BH⁵⁺ at a bond length of 0.4: a lower bound from the local energy, built term by term

An electron moves around two fixed nuclei on the z axis: A, of charge 5, at z = −0.2, and B, of charge 1, at z = 0.2. The boron nucleus is A, not B. The electron's distances are a from A and b from B. E is the ground-state energy. In atomic units, without the constant Coulomb energy between A and B,
  H = −∇²/2 + V, with V = −5/a − 1/b.
A large variational calculation gives E ≈ −14.9384 (computed), and the continuum starts at 0. The task is to prove a lower bound without a basis set.

The configurations are |a − b| ≤ 0.4 ≤ a + b. Let c = (a² + b² − 0.16)/(2ab), the cosine of the angle between the directions to A and B. The lowest state is unique and has no nodes, so it is a function of a and b. With Δ = ∇²,
  |∇a|² = 1, |∇b|² = 1, ∇a·∇b = c, Δa = 2/a, Δb = 2/b.

The local energy of φ = exp(−S) is
  W = Hφ/φ = V + ΔS/2 − |∇S|²/2.
For any state ψ of this form, integration by parts gives ⟨ψ|H − W|ψ⟩ = ∫|∇ψ − ψ∇φ/φ|²/2 ≥ 0, so E ≥ inf W (Barta's inequality). Here S must be finite inside the region. It may have cusps, but no kink across a surface, which would add a delta function to W. W is concave in the coefficients of S, so optimizing them is a convex problem with one constraint for each configuration, and only a few constraints are active. Adding a multiple of f to S changes W at the rate Δf/2 − ∇S·∇f. It can raise the best bound by at most its coefficient times the sum of these rates, weighted by the active constraints' Lagrange multipliers. Limits are for ε → 0⁺. Where W diverges, the constraint is that its leading coefficient is not negative, and the rates are those of that coefficient. The rates use the printed coefficients. Multipliers and optimized values are only computed. The multipliers add up to 1, apart from those where W diverges, and negligible ones are left out. “Proved” means that W ≥ the bound, with its denominators cleared, was verified rigorously for all configurations by Bernstein subdivision. Proved bounds are rounded down, and the gaps and their percentages come from the bounds and E as printed.

Start with S = αa + βb, for which
  W = (α − 5)/a + (β − 1)/b − α²/2 − β²/2 − αβc.
With β = 1 and α = 5, E ≥ −18 is proved, which leaves a gap of 3.1 to the computed E.
At the optimum, the active constraints are:
  (1) a = 0.5, b = 0.9 (on the axis, on the side of A): W = −α²/2 − αβ − β²/2 + 2α + 10β/9 − 100/9, multiplier 1
  (2) a = 0.4 + ε, b = ε (at B): εW → β − 1, multiplier 4.9
  (3) a = ε, b = 0.4 + ε (at A): εW → α − 5, multiplier 4
Constraint (1) lies on a = b − 0.4, where
  W = (β − 1)/b − (α + β)²/2 + 5(α − 5)/(5b − 2).

Each new term comes from a scan of simple ones, with constants sized from the variational wave function. Every candidate in turn is added, with all the coefficients roughly optimized, and one is picked by how much of the gap it closes, with a penalty for a long Δf. The other candidates shown are sampled afterwards, favouring those that gain, but leaving out any that beat it or nearly tie. Pairs of the candidates shown are tried too, though some may be skipped. A pair is kept only if it looks clearly better than those tried that include the term picked and have no tiny coefficient. The search also tries dropping a term that it added earlier, or changing any constant in it. These tries are reported only when they are adopted.

Round 1. About 50 candidates are tried for a term γf, including these:
  f = ln(0.9 − a + b), Δf = −2/(a(0.9 − a + b)) + 2/(b(0.9 − a + b)) + 2(c − 1)/(0.9 − a + b)².
  f = a/(0.5 + b), Δf = 2/(a(0.5 + b)) − 2a/(b(0.5 + b)²) − 2c/(0.5 + b)² + 2a/(0.5 + b)³.
  f = a²/(0.3 + a), Δf = 6/(0.3 + a) − 6a/(0.3 + a)² + 2a²/(0.3 + a)³.
  f = ab/(0.3 + a + b), Δf = 2a/(b(0.3 + a + b)) + 2b/(a(0.3 + a + b)) + 2c/(0.3 + a + b) − 2a(2 + c)/(0.3 + a + b)² − 2b(2 + c)/(0.3 + a + b)² + 4ab(1 + c)/(0.3 + a + b)³.
One more from the sample is left out, because its weighted sum of rates is unreliable.
With all the coefficients optimized again:
  f | rates at (1), (2), (3) | weighted sum | best γ | bound
  ln(0.9 − a + b) | −0.68, 2, −0.77 | 6.0 | 0.73 | −15.1
  a/(0.5 + b) | −1.9, −1.6, 1.1 | −5.3 | −0.67 | −16.8
  a²/(0.3 + a) | −3.3, 0, 0 | −3.3 | no gain (meaning under about 1% of what is left to gain)
  ab/(0.3 + a + b) | −2.2, 0.57, 0.57 | 2.9 | 1.7 | −15.7
Keep ln(0.9 − a + b), so that S = αa + βb + γ ln(0.9 − a + b).
With γ = 0.73, β = −0.32 and α = 5.6, E ≥ −15.096 is proved, which leaves a gap of 0.16.
At the optimum, the active constraints are:
  (1) a = 0.176, b = 0.457 (on the side of A): multiplier 0.81
  (2) a = 0.422, b = 0.21 (on the side of B): multiplier 0.19

Round 2. About 50 candidates are tried for a term δf, including these:
  f = ln(0.3 + a + b), Δf = 2/(a(0.3 + a + b)) + 2/(b(0.3 + a + b)) − 2(1 + c)/(0.3 + a + b)².
  f = ab/(2 + a + b), Δf = 2a/(b(2 + a + b)) + 2b/(a(2 + a + b)) + 2c/(2 + a + b) − 2a(2 + c)/(2 + a + b)² − 2b(2 + c)/(2 + a + b)² + 4ab(1 + c)/(2 + a + b)³.
  f = a²/(1 + a), Δf = 6/(1 + a) − 6a/(1 + a)² + 2a²/(1 + a)³.
  f = ln(0.9 + a − b), Δf = 2/(a(0.9 + a − b)) − 2/(b(0.9 + a − b)) + 2(c − 1)/(0.9 + a − b)².
With all the coefficients optimized again:
  f | rates at (1), (2) | weighted sum | best δ | bound
  ln(0.3 + a + b) | −1.8, −1.6 | −1.8 | −0.080 | −14.958
  ab/(2 + a + b) | 0.12, 0.22 | 0.14 | 0.64 | −15.007
  a²/(1 + a) | 0.77, −0.88 | 0.46 | 0.13 | −15.044
  ln(0.9 + a − b) | 0.52, −4.9 | −0.51 | −0.016 | −15.085
Keep ln(0.3 + a + b), so that S = αa + βb + γ ln(0.9 − a + b) + δ ln(0.3 + a + b).
With δ = −0.08, γ = 0.72, β = −0.2228 and α = 5.6731, E ≥ −14.959 is proved, which leaves a gap of 0.021.
At the optimum, the active constraints are:
  (1) a = 0.247, b = 0.528 (on the side of A): multiplier 0.56
  (2) a = 0.49, b = 0.28 (on the side of B): multiplier 0.31
  (3) a = 0.06, b = 0.34 (between A and B, on the side of A): multiplier 0.13
Constraint (3) lies on a = 0.2 + 0.5ℓ, b = 0.2 − 0.5ℓ for some ℓ, where
  W = 10(7α + 10δ − 35)/(7(2 + 5ℓ)) − 100γ/((2 + 5ℓ)(9 − 10ℓ)) + 10(7β + 10δ − 7)/(7(2 − 5ℓ)) + 100γ/((2 − 5ℓ)(9 − 10ℓ)) − 200γ/(9 − 10ℓ)² − (α − β − 20γ/(9 − 10ℓ))²/2.

Round 3. About 45 candidates are tried for a term ηf, including these:
  f = (a − b)⁵, Δf = 10(a − b)⁴/a − 10(a − b)⁴/b + 40(1 − c)(a − b)³.
  f = ln(0.2 + (a − b)²), Δf = 4(a − b)/(a(0.2 + (a − b)²)) − 4(a − b)/(b(0.2 + (a − b)²)) + 4(1 − c)/(0.2 + (a − b)²) + 8(a − b)²(c − 1)/(0.2 + (a − b)²)².
  f = ab, Δf = 2a/b + 2b/a + 2c. It makes ε²W → −2η² at a = 1/ε + 0.4, b = 1/ε, so η = 0.
  f = ln(0.02 + (a − b)²), Δf = 4(a − b)/(a(0.02 + (a − b)²)) − 4(a − b)/(b(0.02 + (a − b)²)) + 4(1 − c)/(0.02 + (a − b)²) + 8(a − b)²(c − 1)/(0.02 + (a − b)²)².
With all the coefficients optimized again:
  f | rates at (1), (2), (3) | weighted sum | best η | bound
  (a − b)⁵ | −0.12, 0.048, −0.74 | −0.15 | −0.041 | −14.9532
  ln(0.2 + (a − b)²) | −0.45, −3.2, −2.5 | −1.6 | −0.0079 | −14.9476
  ln(0.02 + (a − b)²) | −7.7, −26, −49 | −19 | −0.00033 | −14.9530
Keep ln(0.2 + (a − b)²), so that S = αa + βb + γ ln(0.9 − a + b) + δ ln(0.3 + a + b) + η ln(0.2 + (a − b)²).
With η = −0.008, δ = −0.08, γ = 0.6554, β = −0.1534 and α = 5.6008, E ≥ −14.9479 is proved, which leaves a gap of 0.0095.
At the optimum, the active constraints are:
  (1) a = 0.299, b = 0.474 (on the side of A): multiplier 0.906
  (2) a = 0.02, b = 0.38 (between A and B, on the side of A): multiplier 0.04
  (3) a = 0.33, b = 0.07 (between A and B, on the side of B): multiplier 0.03
  (4) a = 0.52, b = 0.26 (on the side of B): multiplier 0.02
  (5) a = 0.115, b = 0.285 (between A and B, on the side of A): multiplier 0.004

Round 4. About 45 candidates are tried for a term ζf, including these:
  f = (a − b)³, Δf = −6a²/b + 30a + 6b²/a − 30b − 12ac + 12bc.
  f = 1/(a + b), Δf = −8/(25ab(a + b)³).
  f = 1/(a² + b²), Δf = −12/(a² + b²)² + 8a²/(a² + b²)³ + 8b²/(a² + b²)³ + 16abc/(a² + b²)³.
  f = ab/(a + b), Δf = −2(4ab − 25a⁴ − 25a³b − 25ab³ − 25b⁴)/(25ab(a + b)³).
One more from the sample is left out, because its weighted sum of rates is unreliable.
With all the coefficients optimized again:
  f | rates at (1), (2), (3), (4), (5) | weighted sum | best ζ | bound
  (a − b)³ | −0.557, 10.4, −0.653, −0.112, −2.38 | −0.12 | −0.0048 | −14.9472
  1/(a + b) | 11, −330, −110, 12, −76 | −6.6 | −0.00082 | −14.9442
  1/(a² + b²) | 60, −280, −130, 64, −710 | 38 | no gain
  ab/(a + b) | −1.2, 38, 9.7, −0.65, 0.27 | 0.71 | no gain
Keep 1/(a + b), so that S = αa + βb + γ ln(0.9 − a + b) + δ ln(0.3 + a + b) + η ln(0.2 + (a − b)²) + ζ/(a + b).
With ζ = −0.0008, η = −0.008, δ = −0.087, γ = 0.655, β = −0.1475 and α = 5.6057, E ≥ −14.9445 is proved, which leaves a gap of 0.0061.

So far, S = 5.6057a − 0.1475b + 0.655 ln(0.9 − a + b) − 0.087 ln(0.3 + a + b) − 0.008 ln(0.2 + (a − b)²) − 0.0008/(a + b)
gives E ≥ −14.9445. The gap is 0.20% of the first one, and 0.041% of the binding energy. Optimized, all the terms give −14.9442, and leaving out one that was added earlier would give:
  without ln(0.9 − a + b): −15.25
  without ln(0.3 + a + b): −14.994
  without ln(0.2 + (a − b)²): −14.9551

The search went further. Those steps are left out, as each gained little or was not proved, but they did lead to a better bound. The best one proved is E ≥ −14.9437, which leaves a gap of 0.0053, and comes from
  S = 5.6127a − 0.1547b + 0.6613 ln(0.9 − a + b) − 0.087 ln(0.3 + a + b) − 0.007 ln(0.2 + (a − b)²) − 0.0008/(a + b) − 0.00009 ln(0.02 + (a − b)²).